The saturation field of a Heisenberg magnet on the infinite stack of honeycomb layers

Site i has spin sᵢ and spin vector Sᵢ (ħ = 1), for which its name also stands. Letters name the sites of a cell, subscripts give the cell's coordinates, and H is the sum of h over all translations. When −BΣᵢ Sᵢᶻ is added, the fully polarized state is a ground state exactly when B ≥ B*. Enclose B* for
  (a) h = a₀₀₀·b₀₀₀ + a₁₀₀·b₀₀₀ + a₀₁₀·b₀₀₀ + a₀₀₀·a₀₀₁ + b₀₀₀·b₀₀₁, with all spins 1
  (b) h = a₀₀₀·b₀₀₀ + a₁₀₀·b₀₀₀ + a₀₁₀·b₀₀₀ + 3a₀₀₀·a₀₀₁ + 3b₀₀₀·b₀₀₁, with all spins 5/2
  (c) h = a₀₀₀·b₀₀₀ + a₁₀₀·b₀₀₀ + a₀₁₀·b₀₀₀ + 2a₀₀₀·a₀₀₁ + 2b₀₀₀·b₀₀₁, with all spins 1/2
  (d) h = 2a₀₀₀·b₀₀₀ + 2a₁₀₀·b₀₀₀ + 2a₀₁₀·b₀₀₀ + a₀₀₀·a₀₀₁ + b₀₀₀·b₀₀₁, with all spins 1/2

(a) Put nᵢ = sᵢ − Sᵢᶻ ≥ 0 and let J be the couplings. Counted from the polarized state, the energy is Σ Jnᵢnⱼ + Σ (B − Σⱼ Jsⱼ)nᵢ plus the transverse exchange. With |A|² = A†A, that exchange is the cross part of W/2, where
  W = |a₀₀₀⁺ + b₀₀₀⁺|² + |b₀₀₀⁺ + a₁₀₀⁺|² + |b₀₀₀⁺ + a₀₁₀⁺|² + |a₀₀₀⁺ + a₀₀₁⁺|² + |b₀₀₀⁺ + b₀₀₁⁺|² + translates.
The rest of W is Σ κᵢSᵢ⁻Sᵢ⁺, and Sᵢ⁻Sᵢ⁺ = nᵢ(2sᵢ + 1 − nᵢ) ≤ 2sᵢnᵢ. Both W and Σ Jnᵢnⱼ are nonnegative and can be dropped. So no number of flips lowers the energy once B ≥ Σⱼ Jsⱼ + κᵢsᵢ at every site:
site | Σⱼ Jsⱼ | κᵢ | field
a | 5 | 1 + 1 + 1 + 1 + 1 = 5 | 10
b | 5 | 1 + 1 + 1 + 1 + 1 = 5 | 10
So B* ≤ 10.

One magnon, made by Σ uᵢSᵢ⁻, lowers the energy if B < Σ Jsᵢsⱼ(uᵢ − uⱼ)²/Σ sᵢuᵢ². With u = (1, −1), changing sign from cell to cell along z,
  B* ≥ [5·2²]/[2·1²] = 10. The bounds meet, so B* = 10.

(b) Now
  W = |a₀₀₀⁺ + b₀₀₀⁺|² + |b₀₀₀⁺ + a₁₀₀⁺|² + |b₀₀₀⁺ + a₀₁₀⁺|² + 3|a₀₀₀⁺ + a₀₀₁⁺|² + 3|b₀₀₀⁺ + b₀₀₁⁺|² + translates.
It is enough that B reach these fields:
site | Σⱼ Jsⱼ | κᵢ | field
a | 45/2 | 1 + 1 + 1 + 3 + 3 = 9 | 45
b | 45/2 | 1 + 1 + 1 + 3 + 3 = 9 | 45
So B* ≤ 45.

With u = (1, −1), changing sign from cell to cell along z,
  B* ≥ [(225/4)·2²]/[5·1²] = 45. The bounds meet, so B* = 45.

(c) Now
  W = |a₀₀₀⁺ + b₀₀₀⁺|² + |b₀₀₀⁺ + a₁₀₀⁺|² + |b₀₀₀⁺ + a₀₁₀⁺|² + 2|a₀₀₀⁺ + a₀₀₁⁺|² + 2|b₀₀₀⁺ + b₀₀₁⁺|² + translates.
It is enough that B reach these fields:
site | Σⱼ Jsⱼ | κᵢ | field
a | 7/2 | 1 + 1 + 1 + 2 + 2 = 7 | 7
b | 7/2 | 1 + 1 + 1 + 2 + 2 = 7 | 7
So B* ≤ 7.

With u = (1, −1), changing sign from cell to cell along z,
  B* ≥ [(7/4)·2²]/[1²] = 7. The bounds meet, so B* = 7.

(d) Now
  W = 2|a₀₀₀⁺ + b₀₀₀⁺|² + 2|b₀₀₀⁺ + a₁₀₀⁺|² + 2|b₀₀₀⁺ + a₀₁₀⁺|² + |a₀₀₀⁺ + a₀₀₁⁺|² + |b₀₀₀⁺ + b₀₀₁⁺|² + translates.
It is enough that B reach these fields:
site | Σⱼ Jsⱼ | κᵢ | field
a | 4 | 2 + 2 + 2 + 1 + 1 = 8 | 8
b | 4 | 2 + 2 + 2 + 1 + 1 = 8 | 8
So B* ≤ 8.

With u = (1, −1), changing sign from cell to cell along z,
  B* ≥ [2·2²]/[1²] = 8. The bounds meet, so B* = 8.